Conditions for an energy difference from 2-RDM bounds: three Ge–H σ bonds of digermane with its Ge2–H8 bond stretched to 3.65 Å

Digermane (Ge₂H₆, SMILES [GeH3][GeH3], with its heavy atoms numbered from the left), with its Ge2–H8 bond stretched from 1.50 to 3.65 Å. Bond lengths in Å: Ge2–H6, Ge2–H7 1.50. We keep 6 electrons in 6 atom-centred combinations of RHF/def2-SVP orbitals, and freeze the other 64. They are 1 = sp(Ge2→H6), 2 = s(H6), 3 = sp(Ge2→H7), 4 = s(H7), 5 = p(Ge2→H8), 6 = s(H8).

H = Σ h_pq E_pq + ½ Σ (pq|rs)(E_pq E_rs − δ_qr E_ps), where E_pq = a_p†a_q + b_p†b_q, and a and b annihilate up and down electrons. Our bounds are for this finite model, defined by these rounded integrals, with h_pq = h_qp, (pq|rs) = (qp|rs) = (rs|pq) and all others zero. Repulsion integrals under 4 were replaced by their mean field. All energies are in millihartree.
h11 = −1750, h22 = −1748, h33 = −1750, h44 = −1748, h55 = −1620, h66 = −1195, h12 = −315, h13 = −147, h14 = −19, h15 = −44, h16 = 2, h23 = −19, h24 = −5, h25 = 27, h26 = 2, h34 = −315, h35 = −44, h36 = 2, h45 = 27, h46 = 2, h56 = 5
(11|11) = 455, (11|22) = 387, (11|33) = 375, (11|44) = 280, (11|55) = 343, (11|66) = 147, (22|22) = 784, (22|33) = 280, (22|44) = 215, (22|55) = 263, (22|66) = 127, (33|33) = 455, (33|44) = 387, (33|55) = 343, (33|66) = 147, (44|44) = 784, (44|55) = 263, (44|66) = 127, (55|55) = 367, (55|66) = 182, (66|66) = 556
(12|12) = 13, (13|13) = 44, (14|14) = 5, (15|15) = 37, (23|23) = 5, (25|25) = 4, (34|34) = 13, (35|35) = 37, (45|45) = 4, (56|56) = 5
(11|12) = 22, (11|13) = 27, (11|14) = 4, (11|15) = 12, (11|23) = −4, (11|25) = −5, (11|34) = −4, (11|35) = −4, (11|56) = −14, (22|12) = 19, (22|13) = 26, (22|14) = 4, (22|23) = −21, (22|25) = −19, (22|26) = −6, (22|34) = −7, (22|35) = −11, (22|56) = −10, (33|12) = −4, (33|13) = 27, (33|14) = −4, (33|15) = −4, (33|23) = 4, (33|34) = 22, (33|35) = 12, (33|45) = −5, (33|56) = −14, (44|12) = −7, (44|13) = 26, (44|14) = −21, (44|15) = −11, (44|23) = 4, (44|34) = 19, (44|45) = −19, (44|46) = −6, (44|56) = −10, (55|13) = 7, (55|15) = 16, (55|35) = 16, (55|56) = −7, (66|15) = 9, (66|35) = 9, (66|56) = −12
(12|13) = 4, (12|35) = −4, (13|14) = −4, (13|23) = −4, (13|25) = −4, (13|34) = 4, (13|45) = −4, (13|56) = −4, (15|16) = −4, (15|34) = −4, (15|35) = 10, (35|36) = −4

Let Δ be the energy of the lowest doublet with 5 electrons less that of the lowest singlet with 6, which is an ionization energy within these orbitals. The difference of two lower bounds only estimates Δ. A rigorous window takes each lower bound against the other state's upper bound, so its width is the sum of the two gaps. Which conditions narrow it? The variational 2-RDM (two-electron reduced density matrix) lower bound, or bootstrap, is a semidefinite program. Its unknowns are the one- and two-body moments (expectation values), and it minimizes ⟨H⟩ under conditions that the true state meets. The moments that it finds, the minimizer, need not be those of any state. They can be taken real, and averaged over spin rotations. For an open shell, averaging over rotations makes the program smaller but the bound weaker. We start with the sum rules ⟨N⟩ = 6, ⟨E_pq N⟩ = 6⟨E_pq⟩ and ⟨S²⟩ = 0 for the singlet, or ⟨N⟩ = 5, ⟨E_pq N⟩ = 5⟨E_pq⟩ and ⟨S²⟩ = ¾ for the doublet, and with ⟨O†O⟩ ≥ 0 for every O that removes two electrons (the P condition), adds two (Q) or moves one (G). At each step we try further conditions, going on to larger ones, up to a limit, if none gains much. We shortlist them by their results, and from that list keep for both states the cheapest that narrows the window at least half as much as the best. Where a cost differs between the states we give the larger.

For orbital 1, say, α1 = a1†a1, β1 = b1†b1, α1′ = 1 − α1, n1 = E11, q1 = n1 − 1, and S1 is its spin. Numbers are computed in floating point unless they are called proved. Proved bounds are rounded outwards. Unproved energies and gains can be off by 1 in their last digit, as we round them so that they add up. Working uses the printed numbers, an expectation value given without working uses the unrounded moments, and a 0 may be a small number rounded.

The upper bounds come from trial states. Their main configurations are given as the number of electrons in each orbital, with their weights rounded down.
With 6 electrons, the lowest singlet eigenvector is at −7038.492, with 111111 30.0%, 021111 12.4%, 110211 12.4%, 112011 8.3%, 201111 8.3%, 020211 5.1%.
With 5 electrons, the lowest doublet eigenvector is at −6744.595, with 111101 33.1%, 021101 11.3%, 110201 11.3%, 112001 11.1%, 201101 11.1%, 022001 3.9%.
They put Δ at 293.897.

Step 1. P, Q and G leave gaps of 3.716 and 1.496. So the difference of the two lower bounds has an error of +2.220, and the window on Δ has width 5.212.

We look at the singlet. We show a few of the moments, rounded, in units of 10⁻⁴. We mostly pick ones that differ a lot from the trial state's, or that a test below depends on.
moment | meaning | trial state | minimizer
S1·S5 | spin correlation of sp(Ge2→H6) and p(Ge2→H8) | 164 | 280
S2·S6 | spin correlation of s(H6) and s(H8) | 131 | 239
S3·S5 | spin correlation of sp(Ge2→H7) and p(Ge2→H8) | 164 | 280
S4·S6 | spin correlation of s(H7) and s(H8) | 131 | 239
E31 | an electron from sp(Ge2→H6) to sp(Ge2→H7) | 719 | 714
E31² | a pair from sp(Ge2→H6) to sp(Ge2→H7) | −25 | −112
E41E32 | electrons from sp(Ge2→H6) to s(H7) and from s(H6) to sp(Ge2→H7) | 104 | 205
Against the trial state, the minimizer changes the terms of H that move no electrons by −4.68. Among the others, it saves most on moving a pair from sp(Ge2→H6) to sp(Ge2→H7) (−0.38), then an electron from sp(Ge2→H6) to sp(Ge2→H7) (−0.30), then two electrons from sp(Ge2→H6) and p(Ge2→H8) to sp(Ge2→H7) and s(H8) (−0.27).

To find the numbered tests, we scan thousands of simple inequalities at the minimizer, and pick a few that it breaks, favouring short ones with a large estimated gain.

Erdahl's T1 condition is ⟨O†O + OO†⟩ ≥ 0 for any sum O of products of three annihilators. The three-body terms cancel.
(1) This tests the amplitude for moving two electrons from sp(Ge2→H6) and s(H6) to sp(Ge2→H7) and s(H7) with the T1 operators u = a1a2b5, v = a3a4b5 and w = a1b2a5, writing (u,v) for ⟨u†v + vu†⟩.
(u,u) = ⟨α1α2β5 + α1′α2′β5′⟩ = ⟨1 − α1 − α2 − β5 + α1α2 + α1β5 + α2β5⟩ = 10000 − 4638 − 5387 − 4575 + 46 + 1988 + 2577 = 11
(v,v) = ⟨α3α4β5 + α3′α4′β5′⟩ = ⟨1 − α3 − α4 − β5 + α3α4 + α3β5 + α4β5⟩ = 10000 − 4638 − 5387 − 4575 + 46 + 1988 + 2577 = 11
(w,w) = ⟨α1β2α5 + α1′β2′α5′⟩ = ⟨1 − α1 − β2 − α5 + α1β2 + α1α5 + β2α5⟩ = 10000 − 4638 − 5387 − 4575 + 2981 + 2175 + 2577 = 3133
(u,v) = ⟨a3†a4†a2a1⟩ = −13
(u,w) = ⟨−a2†b5†b2a5⟩ = −185
(v,w) = 0
For O = 18u + 12v + w, (O,O) = 324(11) + 144(11) + 3133 + 432(−13) + 36(−185) + 24(0) = −3995, which is impossible. The trial state gives 4088. Mixing in 3995/8083 ≈ 49% of the trial state would repair it, so alone it can close at most that much of the gap.

We look at the doublet.
moment | meaning | trial state | minimizer
S1·S3 | spin correlation of sp(Ge2→H6) and sp(Ge2→H7) | 46 | 97
S1·S4 | spin correlation of sp(Ge2→H6) and s(H7) | −51 | −97
S2·S4 | spin correlation of s(H6) and s(H7) | 8 | 55
E31 | an electron from sp(Ge2→H6) to sp(Ge2→H7) | 691 | 704
E51E53 | electrons from sp(Ge2→H6) to p(Ge2→H8) and from sp(Ge2→H7) to p(Ge2→H8) | −44 | −154
Against the trial state, the minimizer changes the terms of H that move no electrons by −1.33. Among the others, it saves most on moving an electron from sp(Ge2→H6) to sp(Ge2→H7) (−0.31), then two electrons from sp(Ge2→H6) and sp(Ge2→H7) to p(Ge2→H8) (−0.22), then a pair from sp(Ge2→H6) to p(Ge2→H8) (−0.21).

T2 is like T1, but for products of a creator followed by two annihilators. Braces limit O to some orbitals. Three sets in braces give the orbitals for each of O's three factors. Doublet or quartet limits O to that spin. We can ask that a few orbitals have a positive reduced density matrix, with only the electron numbers and spins that the other orbitals can complete. Its higher moments are new unknowns, shared with any other condition on those orbitals.
A condition's cost is its number of Lagrange multipliers: one for an equation or inequality, and r(r + 1)/2 for each spin block with r rows, which makes 2034 for P, Q and G. Its gain is the rise in the bound when we add it and solve again.
To search for good orbitals for a type of condition, we estimate the gains of many choices for one state, solve with up to three of the most promising, and list the best for that state. Other candidates may just take the orbitals of a numbered test. In all we solve with 26 conditions, and list 11.
condition | cost | singlet's gain | doublet's gain | error | width
(1) alone | 1 | 0.159 | 0.000 | +2.061 | 5.053
(1) with any coefficients | 6 | 0.173 | 0.000 | +2.047 | 5.039
density matrix of {5,6} | 15 | 0.005 | 0.004 | +2.219 | 5.203
density matrix of {1,2} | 15 | 0.000 | 0.000 | +2.220 | 5.212
quartet T2 on {3,5,6} | 45 | 0.167 | 0.000 | +2.053 | 5.045
T1 on {5}{1,3}{2,4,5} | 65 | 0.497 | 0.022 | +1.745 | 4.693
quartet T2 on {3,5}†{3,5,6}{4,5,6} | 78 | 0.242 | 0.000 | +1.978 | 4.970
density matrix of {3,5,6} | 105 | 0.223 | 0.026 | +2.023 | 4.963
T1 on {1,3,4,5} | 220 | 0.599 | 0.057 | +1.678 | 4.556
T2 on {1,2,3,4,5,6}†{6}{3,5,6} | 543 | 0.510 | 0.000 | +1.710 | 4.702
quartet T2 on {1,2,3,4,5,6}†{1,5,6}{2,5,6} | 666 | 1.102 | 0.020 | +1.138 | 4.090
We keep T1 on {1,3,4,5}, and the gaps become 3.117 and 1.439.

Step 2. The singlet has the larger gap.
moment | meaning | trial state | minimizer
q1q5 | excess electrons in sp(Ge2→H6) times excess electrons in p(Ge2→H8) | −31 | −95
S1·S5 | spin correlation of sp(Ge2→H6) and p(Ge2→H8) | 164 | 285
S2·S6 | spin correlation of s(H6) and s(H8) | 131 | 235
E31 | an electron from sp(Ge2→H6) to sp(Ge2→H7) | 719 | 727
E31² | a pair from sp(Ge2→H6) to sp(Ge2→H7) | −25 | −108

The negative eigenvalues of the whole T1 matrix, over spin orbitals, add up to −1606 in those units, with most weight on products of the orbitals 125 (7%), 126 (6%), 346 (6%) and 345 (5%). Those of T2 add up to −7295, led by 5†12 (2%), 5†56 (2%), 6†12 (2%) and 6†56 (2%).

(2) This tests the amplitude for moving an electron from sp(Ge2→H6) to s(H7) with the T1 operators u = a1a2b5, v = a1b2a5 and w = a2a4b5.
(u,u) = ⟨α1α2β5 + α1′α2′β5′⟩ = ⟨1 − α1 − α2 − β5 + α1α2 + α1β5 + α2β5⟩ = 9
(v,v) = ⟨α1β2α5 + α1′β2′α5′⟩ = ⟨1 − α1 − β2 − α5 + α1β2 + α1α5 + β2α5⟩ = 3131
(w,w) = ⟨α2α4β5 + α2′α4′β5′⟩ = ⟨1 − α2 − α4 − β5 + α2α4 + α2β5 + α4β5⟩ = 2684
(u,v) = ⟨−a2†b5†b2a5⟩ = −184
(u,w) = ⟨a4†a1 − a4†a1α2 − a4†a1β5⟩ = −173
(v,w) = 0
For O = 17u + v + w, (O,O) = 289(9) + 3131 + 2684 + 34(−184) + 34(−173) + 2(0) = −3722, which is impossible. The trial state gives 2157.

We solve with 30 conditions, and list 11. From a long list like this one we also drop some at random, but never the best of all for that state.
condition | cost | singlet's gain | doublet's gain | error | width
(2) with any coefficients | 6 | 0.191 | 0.000 | +1.487 | 4.365
T1 on {2}{5}{1,4} | 13 | 0.204 | 0.000 | +1.474 | 4.352
quartet T2 on {1,5,6} | 45 | 0.046 | 0.000 | +1.632 | 4.510
quartet T2 on {3,4,5}†{1,3,4}{2,3,4} | 171 | 0.013 | 0.075 | +1.740 | 4.468
quartet T1 | 210 | 0.479 | 0.210 | +1.409 | 3.867
T1 on {1,2,3,5} | 220 | 0.542 | 0.051 | +1.187 | 3.963
density matrices of {1,2,5}, {1,5,6} and {2,5,6} | 315 | 0.314 | 0.041 | +1.405 | 4.201
density matrix of {1,2,3,5} | 860 | 1.285 | 0.584 | +0.977 | 2.687
T1 on {1,2,3,4,5} | 875 | 1.611 | 0.728 | +0.795 | 2.217
quartet T2 on {1,2,4,5,6}†{1,3,4,5}{2,3,4,5} | 1275 | 1.689 | 0.585 | +0.574 | 2.282
T1 on {1,2,5}{1,4,6}{1,2,3,5,6} | 1446 | 1.926 | 0.481 | +0.233 | 2.149
We keep the density matrix of {1,2,3,5}, and the gaps become 1.832 and 0.855.

Step 3. The singlet has the larger gap.
moment | meaning | trial state | minimizer
S1·S6 | spin correlation of sp(Ge2→H6) and s(H8) | −194 | −216
S4·S5 | spin correlation of s(H7) and p(Ge2→H8) | −175 | −234
S4·S6 | spin correlation of s(H7) and s(H8) | 131 | 188
E13E65 | electrons from sp(Ge2→H7) to sp(Ge2→H6) and from p(Ge2→H8) to s(H8) | 472 | 1002
E31E65 | electrons from sp(Ge2→H6) to sp(Ge2→H7) and from p(Ge2→H8) to s(H8) | 472 | 953

(3) This tests the amplitude for moving two electrons from sp(Ge2→H7) and p(Ge2→H8) to sp(Ge2→H6) and s(H8) with the T1 operators u = a1a2a6 and v = a2a3a5.
(u,u) = ⟨α1α2α6 + α1′α2′α6′⟩ = ⟨1 − α1 − α2 − α6 + α1α2 + α1α6 + α2α6⟩ = 10000 − 4634 − 5389 − 5366 + 51 + 2426 + 2923 = 11
(v,v) = ⟨α2α3α5 + α2′α3′α5′⟩ = ⟨1 − α2 − α3 − α5 + α2α3 + α2α5 + α3α5⟩ = 10000 − 5389 − 4636 − 4587 + 2485 + 2415 + 2167 = 2455
(u,v) = ⟨−a1†a6†a5a3⟩ = −249
For O = 12u + v, (O,O) = 144(11) + 2455 + 24(−249) = −1937, which is impossible. The trial state gives 1645. So alone it can close at most 1937/3582 ≈ 54% of the gap.

We solve with 14 conditions, and list 7.
condition | cost | singlet's gain | doublet's gain | error | width
(3) alone | 1 | 0.117 | 0.000 | +0.860 | 2.570
(3) with any coefficients | 3 | 0.119 | 0.000 | +0.858 | 2.568
quartet T2 on {2,3,4,5}†{1,4,5,6}{3,4,5,6} | 820 | 0.634 | 0.050 | +0.393 | 2.003
quartet T2 on {1,3,4,5}†{1,3,4,5}{2,3,4,5} | 820 | 0.463 | 0.294 | +0.808 | 1.930
density matrix of {1,3,5,6} | 860 | 1.186 | 0.306 | +0.097 | 1.195
T1 on {1,3,4,5,6} | 875 | 0.842 | 0.118 | +0.253 | 1.727
quartet T2 on {1,3,4,5,6} | 1275 | 0.831 | 0.092 | +0.238 | 1.764
We keep quartet T2 on {1,3,4,5}†{1,3,4,5}{2,3,4,5}, and the gaps become 1.369 and 0.561.

Step 4. The singlet has the larger gap.
moment | meaning | trial state | minimizer
S3·S5 | spin correlation of sp(Ge2→H7) and p(Ge2→H8) | 164 | 217
S4·S6 | spin correlation of s(H7) and s(H8) | 131 | 183
E13E65 | electrons from sp(Ge2→H7) to sp(Ge2→H6) and from p(Ge2→H8) to s(H8) | 472 | 916
E31E65 | electrons from sp(Ge2→H6) to sp(Ge2→H7) and from p(Ge2→H8) to s(H8) | 472 | 896
E63E15 | electrons from sp(Ge2→H7) to s(H8) and from p(Ge2→H8) to sp(Ge2→H6) | −233 | −461

(4) This tests the amplitude for moving two electrons from s(H6) and sp(Ge2→H7) to sp(Ge2→H6) and s(H7) with the T1 operators u = a1a2a6, v = a2a3a5 and w = a1a4a5.
(u,u) = ⟨α1α2α6 + α1′α2′α6′⟩ = ⟨1 − α1 − α2 − α6 + α1α2 + α1α6 + α2α6⟩ = 15
(v,v) = ⟨α2α3α5 + α2′α3′α5′⟩ = ⟨1 − α2 − α3 − α5 + α2α3 + α2α5 + α3α5⟩ = 2457
(w,w) = ⟨α1α4α5 + α1′α4′α5′⟩ = ⟨1 − α1 − α4 − α5 + α1α4 + α1α5 + α4α5⟩ = 2440
(u,v) = ⟨−a1†a6†a5a3⟩ = −230
(u,w) = ⟨a2†a6†a5a4⟩ = −178
(v,w) = ⟨a1†a4†a3a2⟩ = 2389
For O = 12u + 4v − 3w, (O,O) = 144(15) + 16(2457) + 9(2440) + 96(−230) − 72(−178) − 24(2389) = −3168, which is impossible. The trial state gives 2874. So alone it can close at most 3168/6042 ≈ 52% of the gap.

We solve with 15 conditions, and list 7.
condition | cost | singlet's gain | doublet's gain | error | width
(4) alone | 1 | 0.040 | 0.000 | +0.768 | 1.890
T1 on {1,3}{2,4}{5,6} | 172 | 0.113 | 0.011 | +0.706 | 1.806
T1 on {1,3,4,5,6} | 875 | 0.497 | 0.089 | +0.400 | 1.344
quartet T2 on {1,3,4,5,6} | 1275 | 0.467 | 0.038 | +0.379 | 1.425
quartet T2 on {1,2,3,4,5}†{1,4,5,6}{3,4,5,6} | 1275 | 0.470 | 0.020 | +0.358 | 1.440
quartet T2 on {1,2,3,4,5} | 1275 | 0.092 | 0.125 | +0.841 | 1.713
T1 on {2,3,5}{3,4,6}{1,2,4,5,6} | 1602 | 0.692 | 0.191 | +0.307 | 1.047
We keep T1 on {1,3,4,5,6}, and the gaps become 0.872 and 0.472.

Step 5. The singlet has the larger gap.
moment | meaning | trial state | minimizer
S3·S5 | spin correlation of sp(Ge2→H7) and p(Ge2→H8) | 164 | 186
S4·S5 | spin correlation of s(H7) and p(Ge2→H8) | −175 | −200
S4·S6 | spin correlation of s(H7) and s(H8) | 131 | 151
E31 | an electron from sp(Ge2→H6) to sp(Ge2→H7) | 719 | 732
E31E65 | electrons from sp(Ge2→H6) to sp(Ge2→H7) and from p(Ge2→H8) to s(H8) | 472 | 705

T2′ extends T2 by letting each of its two squares add its own single annihilators, on any of the same orbitals, to O.
We solve with 18 conditions, and list 9.
condition | cost | singlet's gain | doublet's gain | error | width
quartet T1 | 210 | 0.042 | 0.038 | +0.396 | 1.264
T1 on {1,2,5,6} | 220 | 0.009 | 0.004 | +0.395 | 1.331
quartet T2 on {2,4,5,6}†{1,3,4,5}{2,3,4,5} | 820 | 0.082 | 0.005 | +0.323 | 1.257
density matrix of {1,3,5,6} | 860 | 0.427 | 0.168 | +0.141 | 0.749
T1 on {1,2,3,4,5} | 875 | 0.179 | 0.100 | +0.321 | 1.065
quartet T2 on {1,2,3,4,5} | 1275 | 0.067 | 0.115 | +0.448 | 1.162
all of T1 | 2695 | 0.479 | 0.278 | +0.199 | 0.587
quartet T2 on {1,2,3,5,6}†{1,3,4,5,6}{2,3,4,5,6} | 2850 | 0.266 | 0.117 | +0.251 | 0.961
T2′ on {2,3,4,6}†{1,2,3}{2,4,5} | 3768 | 0.127 | 0.032 | +0.305 | 1.185
We keep the density matrix of {1,3,5,6}, and the gaps become 0.445 and 0.304.

Step 6. The singlet has the larger gap.
moment | meaning | trial state | minimizer
S1·S6 | spin correlation of sp(Ge2→H6) and s(H8) | −194 | −220
S2·S5 | spin correlation of s(H6) and p(Ge2→H8) | −175 | −197
S2·S6 | spin correlation of s(H6) and s(H8) | 131 | 149
E31 | an electron from sp(Ge2→H6) to sp(Ge2→H7) | 719 | 722
E31² | a pair from sp(Ge2→H6) to sp(Ge2→H7) | −25 | −45

We solve with 5 conditions, and list 4.
condition | cost | singlet's gain | doublet's gain | error | width
quartet T1 | 210 | 0.003 | 0.025 | +0.163 | 0.721
density matrix of {1,3,4,5} | 860 | 0.267 | 0.152 | +0.026 | 0.330
all of T1 | 2695 | 0.216 | 0.159 | +0.084 | 0.374
quartet T2 | 4095 | 0.132 | 0.145 | +0.154 | 0.472
We keep the density matrix of {1,3,4,5}, and the gaps become 0.178 and 0.152.

For comparison, P, Q and G would leave 0.511 and 0.369 with all of T1 at a cost of 2695, or 0.031 and 0.017 with all of T2′ at a cost of 30201.

For the member of the multiplet with Sz = S, which S₊ annihilates, instead of the average over rotations, P, Q and G alone would cost 5772 and leave an energy gap of 1.164 for the doublet.

For the conditions that we kept, the Lagrange multipliers write H as a constant plus terms with nonnegative expectation values (a sum-of-squares certificate, too long to print). Rounding them and the trial states, checking in exact arithmetic and rounding the result outwards proves −7038.671 ≤ E(singlet) ≤ −7038.491 and −6744.748 ≤ E(doublet) ≤ −6744.595.
So 293.743 ≤ Δ ≤ 294.076.